How much frustration a ferromagnet on a six-coordinated hexagonal net survives, J = (J₁, −1, −1)

Spins 1/2 sit on an infinite six-coordinated hexagonal net. Its 3D cell has six sites (A1 to A6), and A1(0,0,1) is A1 shifted by (0,0,1) cells. Each cell's 18 bonds form three symmetry classes:
class 1, J₁ > 0: A1–A1(0,0,1), A2–A2(0,0,1), A3–A3(0,0,1), A4–A4(0,0,1), A5–A5(0,0,1), A6–A6(0,0,1) (making chains)
class 2, J₂ = −1: A1–A3, A1–A6(0,−1,−1), A2–A4(1,0,1), A2–A5(1,0,−1), A3–A6(0,−1,1), A4–A5 (making chains)
class 3, J₃ = −1: A1–A2, A1–A2(0,0,−1), A3–A4, A3–A4(0,0,1), A5–A6, A5–A6(0,0,1) (making chains)
H = Σ J Sᵢ·Sⱼ counts each bond once, with ħ = 1. Bound J₁*, the largest J₁ at which the fully polarized state is a ground state.

Bounds are rounded outwards (lower ones down, upper ones up). Gaps and percentages come from the printed bounds.

Let p₁, p₂, p₃ average the singlet projector Π = 1/4 − S·S by class. A cell's energy exceeds the polarized state's by −6J₁p₁ + 6p₂ + 6p₃. Three spins obey aΠ₁₂ + bΠ₂₃ ≥ Π₁₃/(1/a + 1/b) for a, b > 0, like conductances in series. The path A1–A2–A1(0,0,1) spans a class-1 bond. Sharing each ferromagnetic coupling among that path's symmetry copies gives 1/2 to each of its two class-3 bonds. So J₁* ≥ 1/(2 × 2) = 1/4.

To test a magnon, tilt the spins by small angles proportional to u = 0, −1, 0, 1, 1, 0 on A1, A2, A3, A4, A5, A6, changing sign with each step along the third axis. A bond's Π is then proportional to (Δu)², and by class Σ(Δu)² is 3 × 2² = 12, 0 and 6 × 1² = 6. So J₁* ≤ 6/12 = 1/2 = 0.5.

Each of these optimized states lies below the polarized one for J₁ over its entry, by interval arithmetic.
state | J₁* ≤
one magnon, with Bloch phases (0°, 0°, 147°) per cell | 0.430
18 unentangled spins, repeated by (1,0,0) (0,1,0) (0,0,3), with p₁ = 0.38 | 0.490
A search for compact bound states of two, three or four magnons found none that beats one magnon.

Spread the coefficients of −6J₁p₁ + 6p₂ + 6p₃ over a cluster to make an operator W, perhaps with added terms whose weights cancel over equivalent places. If W ≥ 0, then summing its symmetry copies shows that no state lies below the polarized one, so J₁* ≥ J₁. Here are six of 47 clusters tried with tuned weights, each the best trade-off of bound and simplicity in its size range, except V, picked as a weaker contrast:
I, A1 with four of its six neighbours and two further sites: A1, A2, A2(0,0,−1), A1(0,0,1), A1(0,0,−1), A3(0,0,−1), A6(0,−1,0)
II, a pentagon with four of its 16 neighbours: A1, A1(0,0,1), A6(0,−1,0), A3(0,0,−1), A1(0,0,−1), A2, A2(0,0,−1), A3(0,0,1), A6(0,−1,−2)
III, a triangle with six of its ten neighbours and two further sites: A1, A2, A2(0,0,−1), A1(0,0,1), A1(0,0,−1), A2(0,0,1), A2(0,0,−2), A4(1,0,0), A5(1,0,−1), A5(1,0,0), A4(1,0,−1)
IV, a triangle with eight of its ten neighbours and two further sites: A1, A2, A2(0,0,−1), A1(0,0,1), A1(0,0,−1), A2(0,0,1), A2(0,0,−2), A4(1,0,0), A5(1,0,−1), A4(1,0,1), A5(1,0,−2), A5(1,0,0), A4(1,0,−1)
V, a class-2 bond with eight of its ten neighbours and three further sites: A1, A3, A1(0,0,1), A3(0,0,−1), A6(0,−1,0), A1(0,0,−1), A3(0,0,1), A2, A4, A2(0,0,−1), A4(0,0,1), A5(0,−1,0), A5(0,−1,−1)
VI, a class-3 bond with its eight neighbours and four further sites: A1, A2, A1(0,0,1), A2(0,0,−1), A1(0,0,−1), A2(0,0,1), A3, A5(1,0,−1), A4(1,0,1), A6(0,−1,−1), A4(1,0,0), A6(0,−1,0), A3(0,0,−1), A5(1,0,0)
The table has the best J₁ at which a search by Newton's method certified each, to 0.001, with the number of free weights in brackets.
cluster | sites | equal weights | tuned weights | added pair terms | added four-site terms | gap relative to 0.430 | seconds
I | 7 | 0.281 | 0.311 (3) | none free | none free | 28% | 0.2
II | 9 | 0.283 | 0.313 (4) | 0.318 (6) | 0.318 (12) | 26% | 0.9
III | 11 | 0.251 | 0.326 (7) | 0.328 (15) | not run | 24% | 3
IV | 13 | 0.201 | 0.329 (9) | 0.339 (25) | not run | 21% | 12
V | 13 | 0.279 | 0.319 (9) | 0.324 (24) | not run | 25% | 12
VI | 14 | 0.209 | 0.323 (9) | 0.336 (29) | not run | 22% | 26

At J₁ = 0.32, number the sites of III from 1 to 11 and share out these weights evenly:
Π, class 1, total −1.92: −0.6 over 1–4, 1–5; −0.6 over 2–3; −0.7 over 2–6, 3–7; −0.02 over 8–11, 9–10
Π, class 2, total 6: 2.6 over 2–9, 3–8; 1.8 over 6–10, 7–11; 1.6 over 8–10, 9–11
Π, class 3, total 6: 2.9 over 1–2, 1–3; 2 over 2–4, 3–5; 1.1 over 4–6, 5–7
Interval Cholesky factorization proves W ≥ 0.020 outside the polarized multiplet, where it vanishes, so J₁* ≥ 0.32. The table's 0.326 comes from a separate certificate at that J₁, with the weights tuned to seven decimals.

The best lower bound is the table's entry for IV with added pair terms, whose certificate isn't printed. So 0.339 ≤ J₁* ≤ 0.430. Cluster IV closes 49% of the distance from 0.25 to 0.430. No state tried beats the single magnon's 0.430, but the bounds leave room for one.